Delsarte–Yudin bounds for 30 particles on the sphere S² with the Riesz repulsion 1/r^(3/2)

N = 30 classical particles lie on the unit sphere in ℝ³, and r is the chord between two. The energy E sums 1/r^(3/2) over all 435 pairs, and E₀ is its minimum.

Bounds are rounded outwards (lower ones down, upper ones up). Gaps come from the printed bounds, and shares of the gap are rounded so that they add up.

With t = x·y = 1 − r²/2, a pair has f(t) = 1/(2 − 2t)^(3/4). The zonal polynomials of S² are P₁ = t, P₂ = (3t² − 1)/2, P₃ = (5t³ − 3t)/2, P₄ = (35t⁴ − 30t² + 3)/8, P₅ = (63t⁵ − 70t³ + 15t)/8, P₆ = (231t⁶ − 315t⁴ + 105t² − 5)/16, … By the addition theorem, each structure factor S_k = 1 + (1/15) Σ_pairs P_k(t) is a sum of squares. For h = Σ c_k P_k,
E = 450 c₀ − 15 h(1) + Σ_pairs (f − h) + 15 Σ_(k≥1) c_k S_k,
so E₀ ≥ 450 c₀ − 15 h(1) if h ≤ f and c₁, c₂, … ≥ 0.

Where should h touch f? The uniform moments are ⟨t^j⟩ = 0, 1/3, 0, 1/5, 0, 1/7, 0, 1/9, 0, … If S₁ to S_m vanished, a particle's 29 partners would have Σ t^j = 30⟨t^j⟩ − 1 = −1, 9, −1, 5, −1, 23/7, −1, 7/3, −1, … up to j = m. Rule m, the Gauss or Radau quadrature for these sums, puts w partners at each root t of a polynomial. As f's derivatives are nonnegative, its Hermite interpolant there is an h ≤ f. Each has c_k ≥ 0, and proves E₀ ≥ 15 Σ w f. The last column is the rule's own 1 + Σ w P_(m+1)(t), which no real configuration can make negative. All entries are calculated from the unrounded t and w.
m | polynomial | t (w) | f(t) | lower bound | S_(m+1)
1 | 29t + 1 | −1/29 (29) | 0.5797 | 252.1 | −13
2 | (t + 1)(7t − 2) | −1 (7.22), 2/7 (21.78) | 0.3536, 0.7653 | 288.2 | −14
3 | 13t² + t − 4 | −0.594 (14.4), 0.518 (14.6) | 0.4190, 1.027 | 315.5 | −9.4
4 | (t + 1)(10t² − 3t − 2) | −1 (3.18), −0.322 (14.7), 0.622 (11.12) | 0.3536, 0.4824, 1.233 | 328.7 | −9.5
5 | 35t³ + 5t² − 19t − 1 | −0.787 (7.89), −0.052 (12.68), 0.696 (8.43) | 0.3848, 0.5723, 1.452 | 338.06 | −6.6
6 | (t + 1)(21t³ − 5t² − 9t + 1) | −1 (1.75), −0.603 (9.23), 0.108 (11.03), 0.734 (6.99) | 0.3536, 0.4173, 0.6476, 1.604 | 342.43 | −5.8
7 | 49t⁴ + 14t³ − 36t² − 6t + 3 | −0.874 (4.73), −0.400 (8.95), 0.231 (9.29), 0.757 (6.03) | 0.3712, 0.4620, 0.7243, 1.719 | 344.75 | −3.1
8 | (t + 1)(21t⁴ − 14t² + 1) | −1 (1), −0.765 (5.68), −0.285 (8.32), 0.285 (8.32), 0.765 (5.68) | 0.3536, 0.3883, 0.4926, 0.7649, 1.762 | 345.404 | 0
The rule for m = 9 is the same. Rule 8 has S₁₀ = 9.5, S₁₁ = 0, S₁₂ = −1.7, S₁₃ = 0, S₁₄ = 0.80.

For an explicit h of degree 5, round the nodes to −0.8, −0.8, −0.1, −0.1, 0.7, 0.7 (doubled where h is tangent). Calculated unrounded and shown to 4 decimals, f's divided differences are
order 0: 0.3826, 0.3826, 0.5536, 0.5536, 1.4669, 1.4669
order 1: 0.1594, 0.2442, 0.3774, 1.1416, 3.6671
order 2: 0.1211, 0.1903, 0.9552, 3.1569
order 3: 0.0988, 0.5099, 2.7522
order 4: 0.2741, 1.4949
order 5: 0.8139
h = 0.3826 + 0.1594(t + 0.8) + 0.1211(t + 0.8)² + 0.0988(t + 0.8)²(t + 0.1) + 0.2741(t + 0.8)²(t + 0.1)² + 0.8139(t + 0.8)²(t + 0.1)²(t − 0.7)
= 0.5921 + 0.3949t + 0.1196t² + 0.3561t³ + 1.1693t⁴ + 0.8139t⁵
= 0.8658 + 0.9574 P₁ + 0.7479 P₂ + 0.5042 P₃ + 0.2673 P₄ + 0.1033 P₅.
Here f − h = (t + 0.8)²(t + 0.1)²(t − 0.7)² f⁽⁶⁾(ξ)/720 ≥ 0, h(1) = 3.4459 and E₀ ≥ 337.9.

Rule 8 violates S₁₂ ≥ 0. Linear programs go further, with h ≤ f proved in interval arithmetic.
degree | k > 8 held at S_k ≈ 0 | nearest shells t (w) with w ≥ 0.01, uncertified | lower bound | next S_k ≤ −0.002 (k ≤ 26) | seconds
12 | 12 | −0.194 (4.7), 0.295 (8.03), 0.766 (5.64) | 345.453 | S₁₃ = −1.4 | 0.07
13 | 11, 12, 13 | −0.045 (2.26), 0.304 (7.63), 0.766 (5.61) | 345.480 | S₁₄ = −1.5 | 0.07
14 | 11, 12, 13, 14 | 0.09 (2.49), 0.321 (6.68), 0.767 (5.58) | 345.511 | S₁₅ = −1.4 | 0.07
15 | 11, 12, 13, 14, 15 | 0.177 (3.8), 0.347 (5.03), 0.767 (5.55) | 345.532 | S₁₉ = −0.65 | 0.08
26 | 11, 12, 13, 14, 15, 19, 22, 23, 24 | 0.19 (4.09), 0.352 (4.66), 0.767 (5.55) | 345.535 | – | 0.1

The best of 1000 numerical descents has, numerically, the point group D2, 8 kinds of site and the Delaunay coordinations 5 (×12), 6 (×18), with t from −1 to 0.799. Its verified energy gives 345.535 ≤ E₀ ≤ 346.033. Random positions average 615.2, so the correlation energy (the amount that the upper bound saves) is 269.2. Relative to the correlation energy, the gap is 35% at degree 1, 21% at 2, 11% at 3, 6.4% at 4, 3.0% at 5, 1.3% at 6, 0.48% at 7, 0.23% at 8, 0.22% at 12, 0.21% at 13, 0.19% at 14, 0.19% at 15 and 0.18% at 26.

Of the remaining gap of 0.498, Σ (f − h) supplies 52.9% (all shares are uncertified, and from unrounded values). Here the trial's pairs are assigned to the relaxed optimum's nearest shell in t, for the first 7 of 10:
r | partners, relaxed | partners, trial | share of gap
0.682 | 5.55 | 5.6 | 46.3%
1.138 | 4.66 | 4 | 4.5%
1.272 | 4.09 | 4.27 | 0.2%
1.491 | 0.15 | 2.13 | 0.1%
1.595 | 6.43 | 3.73 | under 0.1%
1.707 | 1.90 | 3.2 | 0.1%
1.847 | 0.81 | 1.73 | under 0.1%
The S_k supply 47.1%, with 13.1% from those that the next table leaves out. Forbidding P_k at degree 26 adds the last column to the relative gap. A 0 means zero within the solvers' tolerance.
k | c_k | relaxed S_k | trial S_k | share of gap | loss
1 | 1.09 | 0 | 0 | 0% | 63%
2 | 0.934 | 0 | 0.00047 | 1.3% | 31%
6 | 0.153 | 0 | 0.017 | 7.6% | 2.2%
7 | 0.0636 | 0 | 0.0034 | 0.6% | 0.97%
8 | 0.0170 | 0 | 0.12 | 6.2% | 0.19%
9 | 0 | 0.89 | 2.1 | 0% | 0
10 | 0 | 7.7 | 5.0 | 0% | 0
11 | 0.00421 | 0 | 0.80 | 10.2% | 0.0093%
12 | 0.00705 | 0 | 0.38 | 8.1% | 0.020%

No slack term can exceed the gap, so a ground state has every r ≥ 0.43 (by interval bounds on the last f − h; the trial's least is 0.634) and S₁ ≤ 0.498/(15c₁) ≤ 0.031, or |Σx| ≤ 0.97.